Ising model on the rock-salt lattice, with J₁, J₂ and J₃

The infinite rock-salt lattice consists of the integer points (x, y, z), of type A where x + y + z is even and B where it is odd, with metric R² = x² + y² + z². Each site has a spin σ = ±1, and H = Σ J σᵢσⱼ, counting each pair once, with couplings labelled by symmetry class.

class | R² | example | pairs per site
1 | 1 | (0,0,0) to (1,0,0), A–B | 3
2 | 2 | (0,0,0) to (1,1,0), A–A | 3
3 | 3 | (0,0,0) to (1,1,1), A–B | 4

Bound the ground-state energy per site, E₀, for (J₁, J₂, J₃) = (−20, 18, −9), (2, 2, 1), (3, 1, −1) and (−3, −1, 2).

With spatial averages C = ⟨σᵢσⱼ⟩, the energy per site is E = 3J₁C₁ + 3J₂C₂ + 4J₃C₃. An inequality that holds in every state of a small cluster can be averaged over all the cluster's symmetry images. That makes it a linear constraint on these moments in any configuration, periodic or not. Below, a, b, c, … are the values on a cluster's sites, in order, and brackets give the classes of their pairs. Each step adds a constraint that the last optimum violates, and minimizes E again. The steps were picked from a wider search, with the final certificate known.

For (−20, 18, −9), E = −60C₁ + 54C₂ − 36C₃. Term by term, E ≥ −150 at the moments (C₁, C₂, C₃) = (1, −1, 1).
On the right triangle a (0,0,0), b (1,1,0), c (0,0,1) [ac in class 1; ab in 2; bc in 3], ⟨(a+b−c)²⟩ = 3 − 2C₁ + 2C₂ − 2C₃ ≥ 1, as the sum is odd, so L₁ = 1 − C₁ + C₂ − C₃ ≥ 0. It was −2 at the last optimum; now linear programming gives E ≥ −78 at (1, −1, −1).
On the right triangle a (0,0,0), b (1,0,0), c (1,1,0) [ab, bc in 1; ac in 2], (a−b+c)² ≥ 1 gives L₂ = 1 − 2C₁ + C₂ ≥ 0. It was −2; now E ≥ −54 at (0, −1, 0).
On (0,0,0), (1,1,0), (1,0,1) [all pairs in class 2], (a+b+c)² ≥ 1 gives L₃ = 1 + 3C₂ ≥ 0. It was −2; now E ≥ −50 at (1/3, −1/3, 1/3).
On a (0,0,0), b (1,0,0), c (1,1,0), d (1,0,1), e (0,1,1) [ab, bc, bd in 1; ac, ad, ae, cd, ce, de in 2; be in 3], ⟨(a−b+c+d+e)²⟩ = 5 − 6C₁ + 12C₂ − 2C₃ ≥ 1, so L₄ = 2 − 3C₁ + 6C₂ − C₃ ≥ 0. It was −4/3; now E ≥ −48 at (1/2, 0, 1/2).
The certificate is E + 48 = (69/2)L₁ + (21/2)L₂ + (3/2)L₄, in which no term is negative. From above, a search of periodic cells suggests σ = −1 only at (0,0,0), with periods (2,0,0), (0,2,0), (0,0,2) (8-site cell). Per cell 6 of 24, 12 of 24 and 8 of 32 pairs are antiparallel, which matches the optimum, so E₀ = −48.
Relative to the ordering energy (a uniformly random configuration’s energy minus this one’s), 48, the gap went 213%, 63%, 13%, 4.2%, 0, and dropping one constraint reopens it to 32% (L₁), 18% (L₂) or 4.2% (L₄). For general couplings the multipliers are (−3J₁ − 6J₂ − 36J₃)/8 on L₁, (12J₃ − 15J₁ − 6J₂)/8 on L₂ and (3J₁ + 6J₂ + 4J₃)/8 on L₄. Varying J₃ alone, the proof holds for −12 ≤ J₃ ≤ −4/3. Below −12 the structure is beaten by σ = +1 everywhere, with moments (1, 1, 1). Above −4/3 it is beaten by σ = −1 only where y ≡ 0 mod 2 (4-site cell), with moments (1/3, −1/3, −1).

For (2, 2, 1), E = 6C₁ + 6C₂ + 4C₃. With L₁ to L₄, E ≥ −12 at (−1, −1/3, −1).
On the sites of L₁, (a+b+c)² ≥ 1 gives L₅ = 1 + C₁ + C₂ + C₃ ≥ 0. It was −4/3; now E ≥ −20/3 at (−1, −1/3, 1/3).
On the sites of L₂, (a+b+c)² ≥ 1 gives L₆ = 1 + 2C₁ + C₂ ≥ 0. It was −4/3; now E ≥ −16/3 at (−1/3, −1/3, −1/3).
On the sites of L₄, ⟨(a+b+c+d+e)²⟩ = 5 + 6C₁ + 12C₂ + 2C₃ ≥ 1, so L₇ = 2 + 3C₁ + 6C₂ + C₃ ≥ 0. It was −4/3; now E ≥ −5 at (−1/2, 0, −1/2).
The certificate is E + 5 = (15/4)L₅ + (3/4)L₆ + (1/4)L₇. Take σ = −1 only at (0,0,0), (1,1,0), (1,0,1), with periods (2,0,0), (0,2,0), (0,0,2) (8-site cell). Per cell 18 of 24, 12 of 24 and 24 of 32 pairs are antiparallel, which matches the optimum, so E₀ = −5.
Relative to the ordering energy, 5, the gap went 140%, 33%, 6.7%, 0, and dropping one constraint reopens it to 33% (L₅), 12% (L₆) or 6.7% (L₇). As C₃ = −1/2 + (9/8)L₅ − (3/8)L₆ − (1/8)L₇, any configuration within ε of E₀ has −1/2 − (1/2)ε ≤ C₃ ≤ −1/2 + (3/10)ε.

For (3, 1, −1), E = 9C₁ + 3C₂ − 4C₃. With L₁ to L₇, E ≥ −10 at (−1, 1, 1).
On the sites of L₁, (a−b+c)² ≥ 1 gives L₈ = 1 + C₁ − C₂ − C₃ ≥ 0. It was −2; now E ≥ −8 at (−1/3, −1/3, 1).
The certificate is E + 8 = 4L₆ + L₈ + 3(1 − C₃). Take σ = −1 only where x + z ≡ 0 mod 2 (4-site cell). Per cell 8 of 12, 8 of 12 and 0 of 16 pairs are antiparallel, which matches the optimum, so E₀ = −8.
Relative to the ordering energy, 8, the gap went 25%, 0, and dropping one constraint reopens it to 25% (L₈). Dropping just L₆ costs nothing. For general couplings the multipliers are J₁ + J₂ on L₆, J₁ − 2J₂ on L₈ and 2J₂ − J₁ − 4J₃ on (1 − C₃). Varying J₂ alone, the proof holds for −1/2 ≤ J₂ ≤ 3/2. Below −1/2 the structure is beaten by σ = +1 on type A and σ = −1 on type B, with moments (−1, 1, −1).

For (−3, −1, 2), E = −9C₁ − 3C₂ + 8C₃. With L₁ to L₈, E ≥ −20 at (1, 1, −1).
On the sites of L₁, (b+c−a)² ≥ 1 gives L₉ = 1 − C₁ − C₂ + C₃ ≥ 0. It was −2; now E ≥ −10 at (1/3, −1/3, −1).
The certificate is E + 10 = 2L₂ + 5L₉ + 3(1 + C₃). Take σ = −1 only where y ≡ 0 mod 2 (4-site cell). Per cell 4 of 12, 8 of 12 and 16 of 16 pairs are antiparallel, which matches the optimum, so E₀ = −10.
Relative to the ordering energy, 10, the gap went 100%, 0, and dropping one constraint reopens it to 100% (L₉). Dropping just L₂ costs nothing. The simpler choice of σ = +1 everywhere has moments (1, 1, 1), so the certificate's nonzero term is 1 + C₃ = 2, and it lies 3·2 = 6 above the lower bound.

The searches whose results were kept took 1 s.